Density-matrix conditions for a 12-site piece of the triangular lattice in the attractive Hubbard model

The sites, with one orbital each, lie on a triangular grid:

   1           2
 3   4   5   6   7
   8   9      10
    11  12

The 19 nearest-neighbour bonds are 3–4–5–6–7, 8–9, 11–12, 1–3, 1–4, 2–6, 2–7, 3–8, 4–8, 4–9, 5–9, 6–10, 7–10, 8–11, 9–11 and 9–12. The Hamiltonian is H = −t Σ hᵢⱼ + U Σ nᵢ↑nᵢ↓, where hᵢⱼ = Σσ (c†ᵢσ cⱼσ + h.c.) hops along a bond. Here t = 1 and U = −4, so energies are in units of t.

We bound E₀, the lowest energy of this finite lattice model with 12 electrons and any spin, by minimizing ⟨H⟩ under conditions that every two-electron density matrix obeys. The dual solutions are verified in interval arithmetic.

Bounds are rounded outwards (lower ones down, upper ones up, after a tiny safety margin that can shift even round values). Gaps, gains and their percentages come from the printed numbers.

The one-electron levels are −3.635, −2.656, −1.732, −0.763, 0 (twice), 0.792, 1, 1.380, 1.732, 1.740 and 2.142, so 12 free electrons close a shell below a gap of 0.792. The best determinant found gives E₀ ≤ −32.051 and a Lanczos vector of spin 0 over 853,776 determinants gives E₀ ≤ −33.327, a correlation energy of 1.276.

Averaged over spin rotations and the four permutations of the sites that preserve H, the one- and two-electron density matrices have 2169 distinct entries, which fix ⟨H⟩ and are tied by ⟨Σnᵢ⟩ = 12 and ⟨c†c(Σnᵢ − 12)⟩ = 0. Condition D asks for ⟨A†A⟩ ≥ 0 for every combination A of products cc, which gives blocks of 78 singlet and 66 triplet pairs. Alone, it lets all 66 electron pairs take the ground state of two electrons with the one-body terms divided by 11. That energy is at least −4.0346 for a singlet and −0.5720 for a triplet, so E₀ ≥ 66×(−4.0346) = −266.2836. This puts 4.21 electrons in one orbital.

Q does the same for c†c†, and G for c†c less a constant, with 144 charge and 144 spin operators. T1 and T2 ask for ⟨A†A + AA†⟩ ≥ 0 with A made of ccc or of c†cc, in which three-electron terms cancel. Here their terms lie on at most two sites or on one of the 32 connected triples. Symmetry splits the blocks further.

conditions | largest block | seconds | E₀ ≥ | gap/correlation energy
DQ | 43 | 2.3 | −264.001 | 18078%
DG | 74 | 7.5 | −34.095 | 60%
DQG | 74 | 7.3 | −33.873 | 43%
DQG + T1 | 99 | 11 | −33.778 | 35%
DQG + T2 terms within a bond | 74 | 9.9 | −33.848 | 41%
DQG + T2 terms on any two sites | 206 | 14 | −33.638 | 24%
DQG + T1 + T2 | 305 | 35 | −33.498 | 13%

The optima found violate the missing conditions by these lowest eigenvalues, for A with a unit vector of coefficients over distinct products of spin orbitals.

optimum | Q (singlet, triplet) | G (charge, spin) | T1 (spin ½, 3/2) | T2 (spin ½, 3/2)
D | −2.8, −2.8 | −19, −21 | −3.8, −3.8 | −21, −21
DQ | imposed | −0.44, −5.0 | −0.50, −0.50 | −5.0, −5.0
DG | −0.079, −0.026 | imposed | −0.062, −0.016 | −0.11, −0.060
DQG | imposed | imposed | −0.037, −0.012 | −0.057, −0.036
DQG + T1 | imposed | imposed | imposed | −0.039, −0.028

A most violated T2 operator at the DQG optimum has 0.3%, 73.7% and 26.0% of its weight on one, two and three sites. Of the 0.375 that T1 and T2 gain together, T1 alone brings 25% and T2 within bonds 7%. Taking one block out of DQG lowers its unrounded bound by 230.128 for G's spin block, 0.124 for Q's singlets, 0.058 for G's charge block, 0.038 for D's singlets and 0.002 for D's triplets, and by under 0.001 for Q's triplets. Some of the uncertified optimal moments compare with the symmetry-averaged trial state's as follows.

moment | DQ | DQG | all five | trial state
⟨n₁⟩ | 1.000 | 1.295 | 1.308 | 1.335
⟨n₂⟩ | 1.000 | 1.447 | 1.470 | 1.502
⟨n₃⟩ | 1.000 | 0.705 | 0.690 | 0.647
⟨n₄⟩ | 1.000 | 0.656 | 0.622 | 0.576
⟨n₅⟩ | 1.000 | 1.359 | 1.399 | 1.472
⟨n₁↑n₁↓⟩ | 5.500 | 0.561 | 0.560 | 0.568
⟨n₂↑n₂↓⟩ | 5.500 | 0.641 | 0.648 | 0.661
⟨n₃↑n₃↓⟩ | 5.500 | 0.248 | 0.230 | 0.204
⟨n₄↑n₄↓⟩ | 5.500 | 0.210 | 0.176 | 0.146
⟨n₅↑n₅↓⟩ | 5.500 | 0.570 | 0.581 | 0.615
⟨h₁₃⟩ | 0.000 | 0.953 | 0.977 | 1.025
⟨h₁₄⟩ | 0.000 | 0.770 | 0.772 | 0.781
⟨h₂₆⟩ | 0.000 | 0.760 | 0.773 | 0.786
⟨h₂₇⟩ | 0.000 | 0.865 | 0.870 | 0.882
⟨h₃₄⟩ | 0.000 | 0.753 | 0.760 | 0.758
⟨S₁·S₃⟩ | 0.000 | −0.057 | −0.062 | −0.070
⟨S₁·S₄⟩ | 0.000 | −0.039 | −0.043 | −0.047
⟨S₂·S₆⟩ | 0.000 | −0.042 | −0.046 | −0.049
⟨S₂·S₇⟩ | 0.000 | −0.052 | −0.055 | −0.058
natural occupation 5 | 1.000 | 1.767 | 1.788 | 1.830
natural occupation 6 | 1.000 | 1.696 | 1.682 | 1.734
natural occupation 7 | 1.000 | 0.297 | 0.308 | 0.258
natural occupation 8 | 1.000 | 0.233 | 0.222 | 0.194

As the electron number N varies, the first three rungs give these lower bounds.

N | best determinant | trial spin | E₀ ≤ | DQ | DG | DQG | last gap/correlation energy
8 | −23.912 | 0 | −25.528 | −113.973 | −26.013 | −25.922 | 24%
9 | −25.146 | 1/2 | −26.693 | −145.818 | −28.204 | −28.049 | 88%
10 | −28.014 | 0 | −29.451 | −181.578 | −30.254 | −30.084 | 44%
11 | −29.182 | 1/2 | −30.613 | −221.114 | −32.219 | −32.035 | 99%
12 | −32.051 | 0 | −33.327 | −264.001 | −34.095 | −33.873 | 43%
13 | −32.764 | 1/2 | −34.009 | −225.450 | −35.805 | −35.411 | 113%
14 | −35.087 | 0 | −36.322 | −189.648 | −37.300 | −36.842 | 42%